Choosing moments to bound the energy of a C₁₀H₆ hydrocarbon with two triangles and one octagon in the Pariser–Parr–Pople model

The molecule is C₁₀H₆, with the SMILES C1=CC=C2C=C2C2=CC2=C1. Its 10 carbons, numbered in that order, have one π orbital each, and the 12 bonds are 1–2–…–10, 1–10, 4–6 and 7–9. The Hamiltonian is H = −t Σ hᵢⱼ + U Σ nᵢ↑nᵢ↓ + Σ Vᵢⱼ(nᵢ − 1)(nⱼ − 1), where hᵢⱼ = Σσ (c†ᵢσ cⱼσ + h.c.) hops along a bond. Here t = 2.4 eV and U = 11.13 eV. The geometry is idealized as flat, with bonds of 1.4 Å and regular rings. The last sum has each pair of atoms once. At r Å apart, Vᵢⱼ is the Mataga–Nishimoto form U/(1 + Ur/14.4) rounded to 0.01 eV, which at the shortest distances gives 5.35 eV at 1.40 Å, 3.71 eV at 2.59 Å and 3.54 eV at 2.776 Å.

E₀ is the lowest energy of this finite lattice model with 10 π electrons. Which of 10 families of constraints raise a lower bound on it most?

Bounds are rounded outwards (lower ones down, upper ones up). Unless stated otherwise, gaps and percentages come from the printed numbers.

The Hückel levels are −6.148, −4.800, −3.883, −1.483, 0, 1.483, 2.400, 3.748, 3.883 and 4.800 eV, so 10 free electrons close a shell below a gap of 1.483 eV, at a total of −32.63 eV. With the interaction, the best determinant found, which breaks spin symmetry with |n↑ − n↓| up to 0.52, gives E₀ ≤ −17.2030 eV, and a Lanczos vector of spin 0 over 63,504 determinants gives E₀ ≤ −19.4219 eV. Their difference, 2.2189 eV, serves as the correlation energy.

A ground state makes the matrix ⟨A†B⟩ positive semidefinite for A, B in any list of operators, and has ⟨A†(Σnᵢ − 10)⟩ = 0, so the least ⟨H⟩ under these conditions is a lower bound. The first list has 1, cᵢσ, nᵢ, nᵢ↑nᵢ↓, cᵢ↑cᵢ↓, the spins Sᵢ and their adjoints. Averaging over spin rotations and the symmetry (1↔2, 3↔10, 4↔9, 5↔8, 6↔7) leaves 180 unknown moments, and the bound is −31.7417 eV. No state has the optimal moments found. They make atom 4 empty, single and double with probabilities p₀ = 0.000, p₁ = 1.000 and p₂ = 0.000, for which Cauchy–Schwarz limits √(⟨h₃₄⟩² + ⟨h₄₅⟩² + ⟨h₄₆⟩²) to √(8p₁)(√p₀ + √p₂) = 0.00, yet they have √(1.333² + 1.261² + 0.321²) = 1.86.

At atom 4 the equations of motion are
  [c₄↑, H] = −2.4c₃↑ − 2.4c₅↑ − 2.4c₆↑ + 11.13n₄↓c₄↑ + φc₄↑,
  [n₄↓c₄↑, H] = 11.13n₄↓c₄↑ + φn₄↓c₄↑ − 2.4(n₄↓c₃↑ − S⁻₄c₃↓ + c†₃↓c₄↑c₄↓) − 2.4(n₄↓c₅↑ − S⁻₄c₅↓ + c†₅↓c₄↑c₄↓) − 2.4(n₄↓c₆↑ − S⁻₄c₆↓ + c†₆↓c₄↑c₄↓),
where φ = 5.35(n₃ − 1) + 5.35(n₅ − 1) + 5.35(n₆ − 1) + 3.71(n₂ − 1) + … is the potential of the other atoms.
They suggest some of these 10 candidates, each taken together with adjoints, spin-rotated images and i ↔ j:
- Hubbard operators: nᵢ↓cᵢ↑ on the 10 atoms
- bond hops: c†ᵢσ cⱼσ′ on the 12 bonds
- bond pairs: cᵢσ cⱼσ′ on the 12 bonds
- spin-dressed electrons: Sᶻᵢcⱼ↑ + S⁻ᵢcⱼ↓ on the 12 bonds
- pair-dressed holes: c†ⱼ↓cᵢ↑cᵢ↓ on the 12 bonds
- exchange operators: Sᵢ·Sⱼ on the 12 bonds
- spin twists: Sᵢ×Sⱼ on the 12 bonds
- distant spin dressings: Sᶻᵢcₖ↑ + S⁻ᵢcₖ↓ on the 12 pairs i, k two bonds apart
- distant charge dressings: nᵢcₖ↑ on the 12 pairs i, k two bonds apart
- two-site density matrices: ρ ⪰ 0 on the 12 bonds

Each round tries every candidate left. The table gives the share of the remaining gap that it closes, and the best is kept. A row ends when its family is kept. We stop after six rounds. Figures for sets whose bounds aren't printed use unrounded values.

candidate | round 1 | round 2 | round 3 | round 4 | round 5 | round 6
Hubbard operators | 67% | 13% | 28%
bond hops | 81%
bond pairs | 47% | 7% | 21% | 12% | 5% | 3%
spin-dressed electrons | 0% | 23%
pair-dressed holes | 35% | 5% | 14% | 16%
exchange operators | 0% | 2% | 4% | 1% | 1% | 1%
spin twists | 0% | 1% | 1% | 1% | 2% | 1%
distant spin dressings | 0% | 1% | 4% | 13% | 19%
distant charge dressings | 4% | <0.1% | 1% | 10% | 12% | 12%
two-site density matrices | 26% | 4% | 8% | 6% | 0.1% | 0.5%

round | added | moments | largest block | seconds for the kept set | E₀ ≥ | gap/correlation energy
1 | bond hops | 465 | 22 | 0.5 | −21.7128 | 103%
2 | spin-dressed electrons | 672 | 22 | 1 | −21.1973 | 80%
3 | Hubbard operators | 813 | 22 | 1.1 | −20.7051 | 58%
4 | pair-dressed holes | 1301 | 34 | 2.3 | −20.5028 | 49%
5 | distant spin dressings | 1983 | 46 | 7.4 | −20.2944 | 39%
6 | distant charge dressings | 2869 | 58 | 24 | −20.1908 | 35%

The spin-dressed electrons work together with the bond hops: they raise the bound by under 0.001 eV in round 1, but by 0.5155 eV in round 2. Once the bond hops are in, the gain from Hubbard operators falls from 8.295 eV to 0.295 eV. Leaving one family out of the final set multiplies its gap by 2.4 (bond hops), 1.73 (spin-dressed electrons), 1.81 (Hubbard operators), 1.31 (pair-dressed holes), 1.24 (distant spin dressings) and 1.13 (distant charge dressings).

Here are some uncertified moments of the optima found, beside the symmetry-averaged trial state's. Some spin correlations are left out.

moment | round 1 | round 2 | round 6 | trial state
⟨n₁⟩ | 1.014 | 1.021 | 1.021 | 1.022
⟨n₃⟩ | 1.077 | 1.071 | 1.066 | 1.071
⟨n₄⟩ | 0.956 | 0.968 | 0.983 | 0.995
⟨n₅⟩ | 0.961 | 0.931 | 0.912 | 0.882
⟨n₆⟩ | 0.992 | 1.009 | 1.019 | 1.029
⟨n₁↑n₁↓⟩ | 0.143 | 0.149 | 0.158 | 0.167
⟨n₃↑n₃↓⟩ | 0.178 | 0.176 | 0.185 | 0.197
⟨n₄↑n₄↓⟩ | 0.124 | 0.134 | 0.151 | 0.165
⟨n₅↑n₅↓⟩ | 0.095 | 0.095 | 0.102 | 0.103
⟨n₆↑n₆↓⟩ | 0.139 | 0.150 | 0.170 | 0.184
⟨h₁₂⟩ | 1.199 | 1.200 | 1.189 | 1.224
⟨h₁,₁₀⟩ | 1.171 | 1.116 | 1.109 | 1.077
⟨h₃₄⟩ | 1.188 | 1.177 | 1.178 | 1.220
⟨h₄₅⟩ | 0.993 | 1.080 | 1.081 | 1.112
⟨h₄₆⟩ | 0.717 | 0.578 | 0.468 | 0.366
⟨S₁·S₂⟩ | – | −0.282 | −0.294 | −0.287
⟨S₁·S₁₀⟩ | – | −0.236 | −0.256 | −0.223
⟨S₃·S₄⟩ | – | −0.258 | −0.277 | −0.276
⟨S₄·S₅⟩ | – | −0.220 | −0.243 | −0.226

The mean occupations per one-electron orbital, each rounded on its own, are:

level | round 1 | round 2 | round 6 | trial state
−6.148 | 1.847 | 1.929 | 1.939 | 1.944
−4.800 | 1.975 | 1.929 | 1.933 | 1.926
−3.883 | 1.960 | 1.924 | 1.925 | 1.918
−1.483 | 1.912 | 1.855 | 1.759 | 1.763
0.000 | 1.680 | 1.665 | 1.618 | 1.725
1.483 | 0.408 | 0.315 | 0.359 | 0.263
2.400 | 0.107 | 0.149 | 0.199 | 0.192
3.748 | 0.059 | 0.083 | 0.094 | 0.101
3.883 | 0.041 | 0.083 | 0.089 | 0.087
4.800 | 0.010 | 0.066 | 0.085 | 0.082

With the multipliers checked in interval arithmetic, the families kept give −20.1908 ≤ E₀ ≤ −19.4219 eV. For the plain Hubbard model on the same graph, in units of t, here is the bracket with the first list and Hubbard operators, and the share of it that one more family closes.

model | Hubbard, U = 1t | Hubbard, U = 2t | Hubbard, U = 4t
E₀ ≤ | −11.177 | −9.101 | −6.110
E₀ ≥ | −11.383 | −9.767 | −7.538
bond hops | 14% | 18% | 17%
bond pairs | 0% | 0% | 1%
spin-dressed electrons | 66% | 65% | 61%
pair-dressed holes | 15% | 11% | 10%
exchange operators | 0% | 0% | 0%
spin twists | 0% | 0% | 0%
distant spin dressings | 31% | 23% | 16%
distant charge dressings | 11% | 5% | 2%
two-site density matrices | 0% | 0.4% | 3%